42 particles with the Coulomb repulsion 1/r in a periodic 2D cell

42 identical classical particles lie in a periodic cell of area 42, which is a rhombus with cos γ = 1/4. They and their images interact by v(r) = 1/r, in a uniform neutralizing background. Enclose e₀, the least value of the energy per particle e.

Bounds, including those on the frustration, are rounded outwards (lower ones down, upper ones up) after allowing for numerical error, which can move even a round value. Gaps come from the printed bounds.

The edges are 6.586, 6.586, and the wave exp(2πik·x) with indices (n₁ n₂) has k² = q/81.333, where q = 2n₁² + 2n₂² − n₁n₂. Take Ewald's split v = s + w with s = erfc(√π r)/r, and let a hat denote the Fourier transform. Then e = b + ½ Σ s(r) + ½ Σ m ŵ(k). The first sum is over a particle's partners and images, averaged over particles, and the second over k ≠ 0, with m = |Σ exp(2πik·x)|²/1764. The constant is b = [−ŝ(0) − w(0)]/2 = −2. Both sums are nonnegative, so e₀ ≥ −2.0001.

A Bravais lattice fits if its reciprocal basis has integer indices with determinant ±42. The best found are:
basis | q | first three r (partners) | ½ Σ s | ½ Σ m ŵ | e, at most
(2 −6) (5 6) | 92, 92 | 1.064 (4), 1.098 (2), 1.822 (2) | 0.0198464 | 0.0198464 | −1.960307
(4 6) (7 0) | 80, 98 | 0.992 (2), 1.098 (2), 1.152 (2) | 0.02180 | 0.02180 | −1.95640
(4 6) (5 −3) | 80, 83 | 0.992 (2), 1.01 (2), 1.372 (2) | 0.0249 | 0.0249 | −1.9502
(6 0) (1 −7) | 72, 107 | 0.941 (2), 1.147 (2), 1.179 (2) | 0.0257 | 0.0257 | −1.9486
None of 304 numerical descents beats the first.

Following Delsarte and Yudin, move a function g(x) = Σ g_k cos(2πk·x)/42 from the first sum to the second. Both stay nonnegative if g lies below s summed over images and g_k ≥ −ŵ(k), and the bound rises by [g₀ − g(0)]/2. Linear programs find g, and Taylor bounds on boxes prove the inequality. Gaps are relative to the 0.0397 between b and the upper bound. Unused waves have g_k = 0, so their ½ Σ m ŵ is dropped, which is listed for the best trial on the same scale. The relaxed (dual) optimum can give an unused wave an impossible m ≤ −0.002, and the first with k² < 5.5 is named.
q up to | waves | lower bound | gap | dropped | violated | seconds
27 | 42 | −1.9964 | 91% | 50% | m(4 1) = −0.55 | 0.1
53 | 90 | −1.9842 | 60% | 50% | m(5 −1) = −0.43 | 0.3
83 | 138 | −1.9808 | 52% | 50% | m(7 5) = −0.11 | 0.3
180 | 290 | −1.960776 | 1.2% | under 0.1% | m(7 −5) = −0.17 | 1.2 (second of two passes)
272 | 448 | −1.960362 | 0.14% | under 0.1% | m(12 1) = −0.019 | 2.1
408 | 668 | −1.960348 | 0.10% | under 0.1% | m(15 4) = −0.0093 | 6.5
So −1.960348 ≤ e₀ ≤ −1.960307.

Some waves of the best certificate, with m averaged over those related by symmetry (uncertified; 0 means zero within the solvers' tolerance):
indices | number | q | k | ŵ | ŵ + g_k | m, relaxed | m, trial
(1 0) | 4 | 2 | 0.157 | 4.43 | 4.46 | 0 | 0
(1 1) | 2 | 3 | 0.192 | 3.28 | 3.31 | 0 | 0
(1 −1) | 2 | 5 | 0.248 | 2.15 | 2.17 | 0 | 0
(6 0) | 4 | 72 | 0.941 | 0.0195 | 0.00409 | 0 | 0
(6 3) | 4 | 72 | 0.941 | 0.0195 | 0.0036 | 0 | 0
(5 5) | 2 | 75 | 0.960 | 0.0167 | 0.0029 | 0 | 0
(4 −4) | 2 | 80 | 0.992 | 0.0130 | 0.00024 | 0 | 0
(6 −1) | 4 | 80 | 0.992 | 0.0130 | 0.00096 | 0 | 0
(6 4) | 4 | 80 | 0.992 | 0.0130 | 0.00083 | 0 | 0
(5 −3) | 4 | 83 | 1.010 | 0.0112 | 0 | 0.0011 | 0
(6 −2) | 4 | 92 | 1.064 | 0.00722 | 0 | 0.47 | 0.50
(6 5) | 4 | 92 | 1.064 | 0.00722 | 0 | 0.44 | 0.50
(7 2) | 4 | 92 | 1.064 | 0.00722 | 0 | 0.062 | 0
(7 1) | 4 | 93 | 1.069 | 0.00688 | 0 | 0.027 | 0
(7 3) | 4 | 95 | 1.081 | 0.00624 | 0 | 0.060 | 0
(7 0) | 4 | 98 | 1.098 | 0.00540 | 0 | 0.40 | 0.50
(5 −4) | 4 | 102 | 1.120 | 0.00446 | 0 | 0.045 | 0
(7 4) | 4 | 102 | 1.120 | 0.00446 | 1.0×10⁻⁵ | 0 | 0
(7 −1) | 4 | 107 | 1.147 | 0.00352 | 0.00042 | 0 | 0
(6 −3) | 4 | 108 | 1.152 | 0.00336 | 0.00051 | 0 | 0

The infinite triangular crystal has e = −1.960516. This cell provably frustrates it, by between 0.00016 and 0.00021 per particle.